Zero-point isotope shift between ⁶⁹Ga₂ and ⁶⁹Ga⁷¹Ga

The ³Σ⁻ state of ⁶⁹Ga₂, not rotating and with electron spin ignored, is modelled in cm⁻¹ on the whole line by

H = −0.958743 d²/dx² + V, V = 13170y² + 700y³ + 400y⁴ − 700y⁵, y = 1 − e⁻ˣ < 1.

Here x = 1.4(r − 2.436) for a bond length r in Å, and the reduced mass 34.4628 u gives the kinetic coefficient K = 0.958743. V was fitted to CCSD(T)/def2-TZVPP energies from 2.23 to 2.86 Å (rms error 0.6 cm⁻¹ about its unrounded minimum) and made to keep a single well outside that range; the rounded numbers define H.

For ⁶⁹Ga⁷¹Ga (reduced mass 34.9554 u) V is the same and K = 0.945232. With E(K) the lowest eigenvalue, bound Δ = E(0.958743) − E(0.945232), and the rms spread of r in ⁶⁹Ga₂. All claims are about this model, not about experiment.

Bounds, including derived ones and any figure marked "at least", are rounded outwards (lower ones down, upper ones up). Percentages of Δ come from the printed bounds, and ⟨V⟩ is the printed upper bound less the kinetic energy.

Sturm's theorem gives V ≥ 13010(y + 0.0002)² − 0.041, a Morse curve, so at each K used below

E(K) ≥ 1.0002√(13010K) − K/4 − 0.041.

This is 111.425 for ⁶⁹Ga₂ and 110.638 for ⁶⁹Ga⁷¹Ga. The state exp(−px − be⁻ˣ) has kinetic energy Kp/2. For ⁶⁹Ga₂, p = 116.74 and b = 117.2 give 55.961829 and ⟨V⟩ ≈ 56.200173, so E ≤ 112.162002, with energy variance 0.2024. For ⁶⁹Ga⁷¹Ga, p = 117.54 and b = 118 give 55.551285 and ⟨V⟩ ≈ 55.819057, so E ≤ 111.370342, with energy variance 0.2018. From V ≥ 13000y² − 1, the next levels are at least 331.7 and 329.4. Temple's inequality subtracts 0.2024/219.54 and 0.2018/218.03, leaving the lower bounds 112.161079 and 111.369415.

Subtracting gives 0.0 ≤ Δ ≤ 1.6 with the Morse bound. But H is linear in K, so E(K) is concave, and the slope Δ/0.013511 lies between those of chords reaching a distance h further out on either side, to fictitious masses. Errors in E are then multiplied by 0.013511/h, while curvature costs more as h grows. With h = 0.1, the Morse formula gives E(1.058743) ≥ 117.081 and E(0.845232) ≥ 104.632, so

(117.081 − 112.162002)/0.1 ≤ Δ/0.013511 ≤ (111.370342 − 104.632)/0.1, or 0.66 ≤ Δ ≤ 0.92.

The table repeats this with three grades of bound on E, each also calculated at the fictitious masses. The last multiplies the trial state by a sextic in y (8 ms per mass), which gives [112.1616930, 112.1616931] and [111.3700233, 111.3700234] for the two real ones.

Δ from | Morse | Temple | Temple, 7 functions
subtraction | [0.0, 1.6] | [0.7907, 0.7926] | [0.7916696, 0.7916698]
h = 0.5 | [0.68, 0.96] | [0.70, 0.95] | [0.70, 0.95]
h = 0.1 | [0.66, 0.92] | [0.769, 0.817] | [0.769, 0.817]
h = 0.04 | [0.52, 1.05] | [0.780, 0.804] | [0.780, 0.804]
h = 0.009 | [−0.4, 1.9] | [0.785, 0.798] | [0.7870, 0.7965]
h = 0.002 | [−4.2, 5.8] | [0.782, 0.802] | [0.7884, 0.7950]

With the Morse bound, chords at h = 0.1 narrow the width from 202% of Δ to 33%. With Temple's, subtraction (0.24% of Δ) beats the best chords (1.6%, at h = 0.009). With 7 functions, subtraction (2.5×10⁻⁵% of Δ) beats the best chords (0.83%, at h = 0.002). The table's best ends give 0.7916696 ≤ Δ ≤ 0.7916698 cm⁻¹. The harmonic rule √13170·(√0.958743 − √0.945232) = 0.794580 is too high by at least 0.0029; less the Morse term 0.013511/4 it is 0.791202, too low by at least 0.00046.

The slope dE/dK is ⟨−d²/dx²⟩. Chords to K = 0.958743 ± 0.001, with 11 functions, put it between 58.371 and 58.402, so Heisenberg's inequality gives Var x ≥ 1/(4·58.402). In the other direction, the sum rule Σₙ(Eₙ − E₀)|x₀ₙ|² = 0.958743 gives Var x ≤ 0.958743/(E₁ − E₀). From V ≥ 13000y² − 1, E₂ ≥ 551, and Lehmann's method with 10 functions proves E₁ − E₀ ≥ 223.046. Dividing by the scale 1.4 Å⁻¹, the rms spread of r in ⁶⁹Ga₂ lies in [4.6733, 4.6831] pm. A grid solution has 4.6785 pm, with 0.39% of the sum rule beyond n = 1 (both uncertified). The harmonic value 4.66537 pm is too low by at least 0.0079 pm.

Gaps and ratios use the printed bounds unless stated. Intermediate decimals and uncertified values are each rounded from full precision.